Where are the electrons of Xe¹⁴⁺?

Xe¹⁴⁺ (zirconium-like xenon) has 40 electrons and a fixed nucleus, with H = Σᵢ(−½∇ᵢ² − 54/rᵢ) + W (continuum, nonrelativistic, atomic units), where W sums 1/rᵢⱼ over 780 pairs. Let n count the electrons within R of the nucleus. Bound ⟨n⟩ in an exact ground state, of energy E, for R = 0.038, 0.14, 0.47 and 1.1 bohr.

Bounds are rounded outwards (lower ones down, upper ones up). The gap and percentages come from the printed numbers.

The Hartree–Fock determinant [Kr] 4d⁴ ⁵D gives E ≤ −7163. So for any number t, a lower bound L on H + tn gives, in the ground state, t⟨n⟩ ≥ L − E ≥ L + 7163. Smearing the 40 electrons to Gaussians of width s lowers their repulsion, and their difference from a screening charge (charges q shaped like exp(−r²/a²)) has a positive Coulomb energy. Dropping that square gives Onsager's inequality W ≥ Σᵢu(rᵢ) − D, with u(r) = maxₛ[Σq erf(r/√(a² + s²))/r − 1/(√(2π)s)] and D = ΣΣqq′/√(π(a² + a′²)). That leaves independent electrons, whose lowest levels we add up. At t = 0, (q, a) = (1.8, 0.028), (5.9, 0.08), (16.7, 0.22), (15.5, 0.6) gives D ≤ 2334.43 (the unrounded sum of self-energies near 46.2, 174, 506, 160 and cross terms near 141, 153, 52.4, 475, 170, 457). At a few radii, with one term for each Gaussian and the smeared electron's self-energy last, adding the terms as rounded:

r | best s | u(r) | screened charge 54 − ru
0.02 | 0.020 | 53 + 79 + 85 + 29 − 20 = 226 | 49.5
0.05 | 0.029 | 33.1 + 70.1 + 83.5 + 29.0 − 13.8 = 201.9 | 43.9
0.1 | 0.045 | 17.9 + 51.7 + 78.7 + 28.8 − 8.9 = 168.2 | 37.2
0.2 | 0.074 | 9.0 + 29.2 + 64.9 + 27.9 − 5.4 = 125.6 | 28.9
0.5 | 0.17 | 3.60 + 11.80 + 33.03 + 23.04 − 2.35 = 69.12 | 19.4
1 | 0.37 | 1.80 + 5.90 + 16.68 + 14.81 − 1.08 = 38.11 | 15.9
2 | 0.86 | 0.90 + 2.95 + 8.34 + 7.70 − 0.46 = 19.43 | 15.1

Lower bounds on the filled levels of −½∇² − 54/r + u are 1s² −1238.40, 2s² −201.16, 2p⁶ −191.12, 3s² −51.47, 3p⁶ −47.06, 3d¹⁰ −38.68, 4s² −18.15, 4p⁶ −16.45, 4d⁴ −13.41, so E ≥ −4986.58 − 2334.43 ≥ −7322. That gap, 159 or 2.2% of the upper bound's size, gets divided by t, so t can't be small, while a large t distorts the atom.

The term tn is a barrier of radius R for t > 0, which bounds the count from below, and a well for t < 0, which bounds it from above. The screening is refitted each time. The table has the best t tried from a round series, and, if that gives information, a smaller and a larger one.

R | t | L | count
0.038 | 300 | −6752 | ≥ 1.3
0.038 | 700 | −6085 | ≥ 1.5
0.038 | 1500 | −5173 | ≥ 1.3
0.038 | −200 | −7736 | ≤ 2.9
0.038 | −500 | −8418 | ≤ 2.6
0.038 | −1000 | −9779 | ≤ 2.7
0.14 | 70 | −6655 | ≥ 7.2
0.14 | 150 | −5993 | ≥ 7.8
0.14 | 300 | −5184 | ≥ 6.5
0.14 | −50 | −7849 | ≤ 13.8
0.14 | −100 | −8430 | ≤ 12.7
0.14 | −200 | −9804 | ≤ 13.3
0.47 | 20 | −6772 | ≥ 19.5
0.47 | 50 | −6066 | ≥ 21.9
0.47 | 100 | −5399 | ≥ 17.6
0.47 | −15 | −7756 | ≤ 39.6
0.47 | −30 | −8222 | ≤ 35.3
0.47 | −70 | −9708 | ≤ 36.4
1.1 | 20 | −6629 | ≥ 26.7
1.1 | 50 | −5793 | ≥ 27.4
1.1 | 100 | −4949 | ≥ 22.1
1.1 | −500 | −27307 | ≤ 40.3 (no information)

For the barrier of height 150 and radius 0.14, (q, a) = (1.8, 0.03), (4.1, 0.089), (18.2, 0.25), (15.7, 0.66) gives D ≤ 1962.96 and, per electron, the lower bounds 1s² −1123.30, 2s² −133.98, 2p⁶ −109.58, 3s² −42.30, 3d¹⁰ −37.66, 3p⁶ −37.22, 4s² −16.31, 4p⁶ −14.67, 4d⁴ −13.20, so H + tn ≥ −4030.00 − 1962.96 ≥ −5993. Hence ⟨n⟩ ≥ (−5993 + 7163)/150 ≥ 7.8. Keeping the screening of t = 0 would give only 7.5.

For the well of depth 100 and radius 0.14, (q, a) = (1.7, 0.027), (8.1, 0.085), (15.2, 0.2), (14.8, 0.57) gives D ≤ 2627.48 and, per electron, the lower bounds 1s² −1317.05, 2s² −262.13, 2p⁶ −260.34, 3s² −53.88, 3p⁶ −49.09, 3d¹⁰ −47.98, 4s² −18.61, 4p⁶ −16.91, 4d⁴ −15.21, so H + tn ≥ −5802.02 − 2627.48 ≥ −8430. Hence ⟨n⟩ ≤ (−8430 + 7163)/(−100) ≤ 12.7. Keeping the screening of t = 0 would give only 13.0.

Taking the best rows, and that the count lies between 0 and 40:

R | subshells with ⟨r⟩ < R | determinant's count | certified count | enclosed charge 54 − ⟨n⟩
0.038 | 1s | 2.0 | 1.5 to 2.6 | 51.4 to 52.5
0.14 | 1s 2s 2p | 9.9 | 7.8 to 12.7 | 41.3 to 46.2
0.47 | 1s 2s 2p 3s 3p 3d | 28.0 | 21.9 to 35.3 | 18.7 to 32.1
1.1 | 1s 2s 2p 3s 3p 3d 4s 4p 4d | 39.0 | 27.4 to 40.0 | 14.0 to 26.6

The intervals span 55%, 49%, 48% and 32% of the determinant's counts. On average at most 12.6 electrons lie beyond 1.1 bohr.